How much frustration a ferromagnet on the line graph of the quartz net survives, J = (−1, −0.25, J₃)

Spins 1/2 sit on the infinite line graph of the quartz net (a site on each of its bonds, with two sites joined if those bonds meet). Its 3D cell has six sites (A1 to A6), and A6(1,0,1) is A6 shifted by (1,0,1) cells. Each cell's 18 bonds form three symmetry classes:
class 1, J₁ = −1: A1–A5, A1–A6(1,0,1), A2–A3, A2–A4, A3–A4(0,0,−1), A5–A6(1,0,0) (making chains)
class 2, J₂ = −0.25: A1–A4, A1–A4(1,1,0), A2–A5, A2–A5(−1,0,0), A3–A6, A3–A6(0,−1,0) (making chains)
class 3, J₃ > 0: A1–A2, A1–A3(1,1,1), A2–A6, A3–A5(−1,0,0), A4–A5, A4–A6(0,−1,1) (making chains)
H = Σ J Sᵢ·Sⱼ counts each bond once, with ħ = 1. Bound J₃*, the largest J₃ at which the fully polarized state is a ground state.

Bounds are rounded outwards (lower ones down, upper ones up). Gaps and percentages come from the printed bounds.

Let p₁, p₂, p₃ average the singlet projector Π = 1/4 − S·S by class. A cell's energy exceeds the polarized state's by 6p₁ + 1.5 p₂ − 6J₃p₃. Three spins obey aΠ₁₂ + bΠ₂₃ ≥ Π₁₃/(1/a + 1/b) for a, b > 0, like conductances in series. The path A1–A5–A2 spans a class-3 bond. Sharing each ferromagnetic coupling among that path's symmetry copies gives 1 to its one class-1 bond and 1/4 to its one class-2 bond. So J₃* ≥ 1/(1 + 4) = 1/5.

To test magnons of long wavelength, tilt the spins by small angles proportional to u = 0, 0, 0, 0, 0, 0 on A1, A2, A3, A4, A5, A6, growing by 0, 1 and 0 per cell along the axes. A bond's Π is then proportional to (Δu)², and by class Σ(Δu)² is 0, 2 × 1² = 2 and 2 × 1² = 2. So J₃* ≤ (0.25 × 2)/2 = 1/4 = 0.25.

Each of these optimized states lies below the polarized one for J₃ over its entry, by interval arithmetic.
state | J₃* ≤
six unentangled spins, repeated by (1,0,0) (0,1,0) (0,0,1), with p₃ = 0.50 | 0.251
one 16-site and one 8-site cluster, repeated by (2,2,0) (1,0,1) (0,1,1), with p₃ = 0.53 | 0.242
one 12-site cluster joined by three 4-site gates, repeated by (1,1,−1) (1,0,0) (0,1,1), with p₃ = 0.56 | 0.235
A search for compact bound states of two, three or four magnons found none that beats one magnon.

Spread the coefficients of 6p₁ + 1.5 p₂ − 6J₃p₃ over a cluster to make an operator W, perhaps with added terms whose weights cancel over equivalent places. If W ≥ 0, then summing its symmetry copies shows that no state lies below the polarized one, so J₃* ≥ J₃. Here are six of 50 clusters tried with tuned weights, each the best trade-off of bound and simplicity in its size range, except IV, picked as a weaker contrast:
I, a tetrahedron with one of its twelve neighbours: A1, A2, A4, A5, A3
II, a triangle with five of its ten neighbours: A1, A2, A4, A5, A3(0,0,1), A1(−1,−1,0), A6(0,−1,1), A3
III, a class-1 bond with its eight neighbours: A1, A5, A6(1,0,0), A6(1,0,1), A2(1,0,0), A4(1,1,0), A3(1,0,0), A3(1,1,1), A2, A4
IV, a hexagon with four of its twelve neighbours: A1, A4, A3(0,0,1), A2(0,0,1), A5(0,0,1), A6(1,0,1), A2, A5, A1(0,0,1), A4(0,0,1)
V, A1 with its six neighbours and six further sites: A1, A5, A6(1,0,1), A4, A4(1,1,0), A2, A3(1,1,1), A5(0,0,1), A6(1,0,0), A2(1,0,0), A3(1,0,1), A3(1,0,0), A2(1,0,1)
VI, A1 with its six neighbours and seven further sites: A1, A5, A6(1,0,1), A2(1,0,0), A3(1,0,1), A4(1,0,0), A4, A4(1,1,0), A2, A3(1,1,1), A5(0,0,1), A6(1,0,0), A3(1,0,0), A2(1,0,1)
The table has the best J₃ at which a search by Newton's method certified each, to 0.001, with the number of free weights in brackets.
cluster | sites | equal weights | tuned weights | added pair terms | added four-site terms | gap relative to 0.235 | seconds
I | 5 | 0.195 | 0.205 (4) | none free | none free | 13% | 0.2
II | 8 | 0.208 | 0.215 (10) | 0.217 (16) | 0.218 (82) | 7.2% | 2
III | 10 | 0.215 | 0.218 (7) | 0.218 (10) | 0.219 (58) | 6.8% | 9
IV | 10 | 0.193 | 0.206 (2) | 0.209 (3) | none free | 11% | 1
V | 13 | 0.217 | 0.220 (9) | 0.221 (25) | not run | 6.0% | 35
VI | 14 | 0.214 | 0.220 (10) | 0.221 (29) | not run | 6.0% | 53

At J₃ = 0.22, number the sites of V from 1 to 13 and share out these weights evenly:
Π, class 1, total 6: 3.255 over 1–2, 1–3; 1.094 over 2–9, 3–8; 1.117 over 4–6, 5–7; 0.534 over 10–12, 11–13
Π, class 2, total 1.5: 0.574 over 1–4, 1–5; 0.47 over 2–6, 3–7; 0.314 over 2–10, 3–11; 0.142 over 8–13, 9–12
Π, class 3, total −1.32: −0.51 over 1–6, 1–7; −0.41 over 2–4, 3–5; −0.273 over 2–12, 3–13; −0.127 over 8–11, 9–10
Interval Cholesky factorization proves W ≥ 0.00038 outside the polarized multiplet, where it vanishes, so J₃* ≥ 0.22.

The best lower bound is the table's entry for V with added pair terms, whose certificate isn't printed. So 0.221 ≤ J₃* ≤ 0.235. Cluster V closes 60% of the distance from 0.2 to 0.235. The softest single magnon found would put the threshold at 0.250, which the state of one 12-site cluster joined by three 4-site gates proves too high by at least 0.015.